Moment hierarchy for a compass-type model on the bilayer triangular lattice, K = (1, 1, 1)

Spins 1/2 with Pauli matrices σ = (X, Y, Z) sit on the infinite bilayer triangular lattice. Its 2D cell has two sites (A1, A2), and A1(1,0) is A1 shifted by (1,0) cells. Each cell's seven bonds form three symmetry classes:
class 1, K₁ = 1: x-bonds A1–A1(1,0), A1–A1(1,−1); y-bonds A2–A2(1,0), A2–A2(1,−1) (in a layer, making separate nets)
class 2, K₂ = 1: x-bond A2–A2(0,1); y-bond A1–A1(0,1) (in a layer, making chains)
class 3, K₃ = 1: z-bond A1–A2 (rungs, making dimers)
H = Σ K σᵞᵢσᵞⱼ counts each bond once. Here γ is the bond's own axis. Bound the ground-state energy per site, e.

Bounds and proved ranges are rounded outwards (lower ends down, upper ends up). Gaps and percentages come from the printed numbers.

Let k₁, k₂, k₃ be the means of ⟨σᵞσᵞ⟩ over each class. Then e = 2k₁ + k₂ + 0.5 k₃. A symmetry that permutes the bonds' axes permutes X, Y and Z with them, by a rotation that includes time reversal if the permutation is odd. Squares give a first bound. Products are symmetrized, so that anticommuting strings cancel, and a string outside H is bounded by ±1.
Call A1 site 0 and A1(1,0), A1(−1,0), A1(1,−1), A1(−1,1), A1(0,1), A1(0,−1), A2 sites 1 to 7, with T₁ = X₀X₁+X₀X₂+X₀X₃+X₀X₄, T₂ = Y₀Y₅+Y₀Y₆ and T₃ = Z₀Z₇. For V = 4.6 + T₁ + T₂ + T₃,
  0 ≤ V² = 21.16 + 9.2 T₁ + 9.2 T₂ + 9.2 T₃ + T₁² + 2T₁T₂ + 2T₁T₃ + T₂² + 2T₂T₃ + T₃².
On average T₁ = 4k₁, T₂ = 2k₂, T₃ = k₃, T₁² ≤ 16, T₁T₂ = 0, T₁T₃ = 0, T₂² ≤ 4, T₂T₃ = 0 and T₃² = 1, so 36.8 k₁ + 18.4 k₂ + 9.2 k₃ ≥ −42.16.
Multiplying by 5/92 gives e ≥ −2.2914.

Any state bounds e from above. These repeat a unit along the given cell vectors, perhaps with commuting or disjoint gates on top, so that interval arithmetic can evaluate them on the infinite lattice.
optimized unit | repeated by | e ≤
four unentangled spins | (2,−1) (0,1) | −2 + 10⁻⁶
four spins with 14 commuting gates exp(−iθSᶻSᶻ), one a bond, in local axes | (2,−1) (0,1) | −2.0923
one 16-site cluster | (2,1) (2,−3) | −2.0626
one 16-site cluster joined by four 4-site gates | (2,0) (2,−4) | −2.0936

The matrix ⟨P†Q⟩ over any list of operators is positive semidefinite in every state. A ground state averaged over symmetries keeps its energy, so entries can be equated under translations and 8 point operations, and many vanish or coincide by spin symmetries and time reversal. Optimizing over the remaining entries, or moments, is a semidefinite program, whose dual certificate is verified in interval arithmetic. The list is centred on A1, with 1 included, and reach is the sum of an operator's sites' distances from the centre, in bonds. For example, with A1, A1(1,0), A1(0,1), A2 as sites 0 to 3, the matrix's real part includes
P \ Q | X₀ | X₁ | iY₀Z₃ | iZ₀Y₂
X₀ | 1 | k₁ | −k₃ | k₂
X₁ | k₁ | 1 | 0 | 0
iY₀Z₃ | −k₃ | 0 | 1 | 0
iZ₀Y₂ | k₂ | 0 | 0 | 1

rung | operators added (how many) | moments | e ≥ | relative gap to −2.0936 | uncertified k₁, k₂, k₃ | seconds
1 | X, Y, Z to reach 1 (24); H's own bond strings to reach 1 (7) | 12 | −2.2913 | 9.4% | −0.87, −0.44, −0.22 | <0.1
2 | X, Y, Z to reach 3 (168); H's own bond strings to reach 4 (61) | 187 | −2.2913 | 9.4% | −0.87, −0.44, −0.22 | 0.1
3 | other Pauli strings on bonds to reach 4 (488) | 593 | −2.1122 | 0.89% | −0.94, −0.16, −0.14 | 0.4
4 | products of spins two steps apart to reach 2 (297) | 1239 | −2.1049 | 0.54% | −0.94, −0.15, −0.14 | 1
5 | three-spin products to reach 2 (567) | 1399 | −2.0977 | 0.20% | −0.95, −0.14, −0.13 | 2
6 | X, Y, Z to reach 5 (456); H's own bond strings to reach 7 (241); other Pauli strings on bonds to reach 6 (1208); products of spins two steps apart to reach 3 (621); three-spin products to reach 3 (1539) | 6610 | −2.0959 | 0.11% | −0.95, −0.13, −0.13 | 110
Three-spin products live on connected triples.

Starting from rung 5's −2.0977, each group of operators is either dropped or extended by one shell, and the extensions' gains were used to choose rung 6:
operators | e ≥ if dropped | next reach (how many) | moments | e ≥ if extended
X, Y, Z | −2.0982 | 4 (294) | 1908 | −2.0977
H's own bond strings | −2.0984 | 5 (121) | 1790 | −2.0972
other Pauli strings on bonds | −2.1000 | 5 (968) | 1994 | −2.0972
products of spins two steps apart | −2.0983 | 3 (621) | 1964 | −2.0974
three-spin products | −2.1049 | 3 (1539) | 2700 | −2.0966
Dropping three-spin products costs most, 0.0072 or 176% of that rung's gap. Of the extensions that were run, that of three-spin products gains most, 0.0011 or 27% of that rung's gap. Adding other Pauli strings on bonds gained 0.1791 at first, but only 0.0023 of that is lost by dropping them now.

Rung 6 raises the −2.2914 worked out above to −2.0959, with a separate certificate that isn't printed. So −2.0959 ≤ e ≤ −2.0936, which is 0.0936 to 0.0959 below the unentangled state's −2. Diagonalizing 16 sites with periods (2,1) (2,−3) gives an uncertified −2.0995, which the lower bound rules out for the infinite lattice. Minimizing and maximizing a mean under rung 5 and e ≤ −2.0936 bounds it too.
symmetry-averaged mean | rung 6, uncertified | best trial state | proved range
k₁ | −0.950 | −0.953 | −0.967 to −0.921
k₂ | −0.133 | −0.125 | −0.177 to −0.102
k₃ | −0.128 | −0.125 | −0.179 to −0.085

At other values of K₃, rung 5 and a state with commuting gates, its repeating unit and angles chosen afresh for each row, give these bounds, beside the rung's uncertified means:
K₃ | e ≥ | e ≤ | relative gap | k₁ | k₂ | k₃
0.25 | −2.0668 | −2.0639 | 0.14% | −0.96 | −0.13 | −0.03
0.5 | −2.0730 | −2.0695 | 0.17% | −0.96 | −0.14 | −0.07
0.75 | −2.0833 | −2.0790 | 0.21% | −0.95 | −0.14 | −0.10
1.25 | −2.1163 | −2.1093 | 0.33% | −0.94 | −0.14 | −0.17
1.5 | −2.1392 | −2.1301 | 0.43% | −0.92 | −0.14 | −0.20
2 | −2.1979 | −2.1831 | 0.68% | −0.89 | −0.15 | −0.27